The best order of 5 unequal ions in a linear harmonic trap

5 classical particles move on the x axis: 1 of kind A (charge q = 1, trap energy 0.5x²), 2 of kind B (charge q = 3, trap energy 0.5x²), 1 of kind C (charge q = 6, trap energy 0.5x²) and 1 of kind D (charge q = 9, trap energy 0.5x²). A pair at distance r adds qq′/r. Find the order in the ground state, and enclose its energy E₀.

Bounds, including the cost of other orders, are rounded outwards (lower ones down, upper ones up), and the closest rival's energy down and its slack up. Percentages come from the printed bounds.

Clusters first. Write each trap energy as kx²/2. The k total 5, so Lagrange's identity bounds the trap energy below by Σ_pairs kk′r²/10, and each pair can be minimized alone.
pair | number | energy | best r | minimum
AB | 2 | (1/10)r² + 3/r | 2.466 | 1.8247
AC | 1 | (1/10)r² + 6/r | 3.107 | 2.8965
AD | 1 | (1/10)r² + 9/r | 3.557 | 3.7954
BB | 1 | (1/10)r² + 9/r | 3.557 | 3.7954
BC | 2 | (1/10)r² + 18/r | 4.481 | 6.0249
BD | 2 | (1/10)r² + 27/r | 5.13 | 7.8948
CD | 1 | (1/10)r² + 54/r | 6.463 | 12.5323
So E₀ ≥ 54.50. The sum of a triple's three such pair energies has the minimum (certified as below) BAB 7.643 (×1), BAC 10.870 (×2), BAD 13.597 (×2), CAD 19.228 (×1), BBC 17.175 (×1), BBD 20.921 (×1), CBD 27.495 (×2). Each pair lies in 3 triples, and dividing the total by 3 gives E₀ ≥ 56.29. The 5 clusters of 4, divided by 3, give 58.99.

In a fixed order each pair energy is convex in x′ − x, so it lies above its tangent at trial positions, a constant force qq′/r². The particles then decouple. With G the net force on one from the others, minimizing kx²/2 − Gx gives E ≥ E_trial − Σ (kx − G)²/(2k) for that whole order. Take CBABD at −4.1, −1.4, −0.1, 1.2, 4.5. For each later particle, a row gives the distance, the pair energy and the force on that particle.
C₁ | 2.7, 6.6667, 2.469 | 4, 1.5, 0.375 | 5.3, 3.3962, 0.641 | 8.6, 6.2791, 0.73
B₂ | 1.3, 2.3077, 1.775 | 2.6, 3.4615, 1.331 | 5.9, 4.5763, 0.776
A₃ | 1.3, 2.3077, 1.775 | 4.6, 1.9565, 0.425
B₄ | 3.3, 8.1818, 2.479
particle | G | kx | slack
C₁ | −4.215 | −4.1 | 0.0066
B₂ | −1.413 | −1.4 | 8.5×10⁻⁵
A₃ | −0.05 | −0.1 | 0.0013
B₄ | 1.268 | 1.2 | 0.0023
D₅ | 4.41 | 4.5 | 0.0041
The rows' pair energies sum to 17.842 + 10.3455 + 4.2642 + 8.1818, and the trap adds 20.2350. The minimum for CBABD is therefore in [60.854, 60.869].

trial for CBABD | lower | upper | gap/E₀
equal spacing 2.2 from −4.4, matched to the equilibrium | 32 | 66 | 56%
equilibrium rounded to 0.1 | 60.854 | 60.869 | 0.025%
equilibrium rounded to 0.01 | 60.8633 | 60.8647 | 0.0023%
equilibrium rounded to 0.001 | 60.864452 | 60.864468 | 2.6×10⁻⁵%
Measured from the final upper bound, the cluster bounds leave 10%, 7.5% and 3.1%.

The closest rival, CBBAD, taken at −4.3, −1.6, 0.2, 1.4, 4.3, has the unbalanced forces 0.027, 0.182, −0.223, 0.131, −0.118, so it can't go below its energy less its slack, 61.533 − 0.058 = 61.475. Certifying all 30 orders (up to reflection) at their equilibria, in interval arithmetic, took 0.04 s. The table has the lowest 14 and the highest two.
rank | order | spacings | E, at least
1 | CBABD | 2.73, 1.31, 1.30, 3.27 | 60.864465
2 | CBBAD | 2.71, 1.76, 1.23, 2.85 | 61.526
3 | CABBD | 2.34, 1.19, 1.76, 3.25 | 61.806
4 | BCABD | 2.34, 1.77, 1.34, 3.28 | 64.79
5 | BCBAD | 2.31, 2.26, 1.22, 2.88 | 65.65
6 | BBACD | 1.93, 1.34, 1.67, 3.80 | 65.90
7 | BBCAD | 1.90, 2.16, 1.60, 2.96 | 66.86
8 | BACBD | 1.62, 1.46, 2.24, 3.27 | 67.30
9 | BABCD | 1.58, 1.11, 2.18, 3.78 | 67.42
10 | BDABC | 2.64, 2.09, 1.38, 2.74 | 67.98
11 | ACBBD | 1.35, 2.24, 1.76, 3.24 | 68.64
12 | BBADC | 1.93, 1.37, 1.99, 3.58 | 69.24
13 | BDBAC | 2.61, 2.63, 1.17, 2.36 | 69.28
14 | ABBCD | 1.06, 1.64, 2.19, 3.76 | 70.71
29 | ACDBB | 1.28, 3.09, 2.44, 1.86 | 79.37
30 | ABDCB | 1.02, 2.32, 3.14, 2.22 | 80.11
The first equilibrium's energy is at most 60.864466. So 60.864465 ≤ E₀ ≤ 60.864466, and the ground state is CBABD. Any inequivalent order costs at least 0.66 more, about 1.1% of E₀.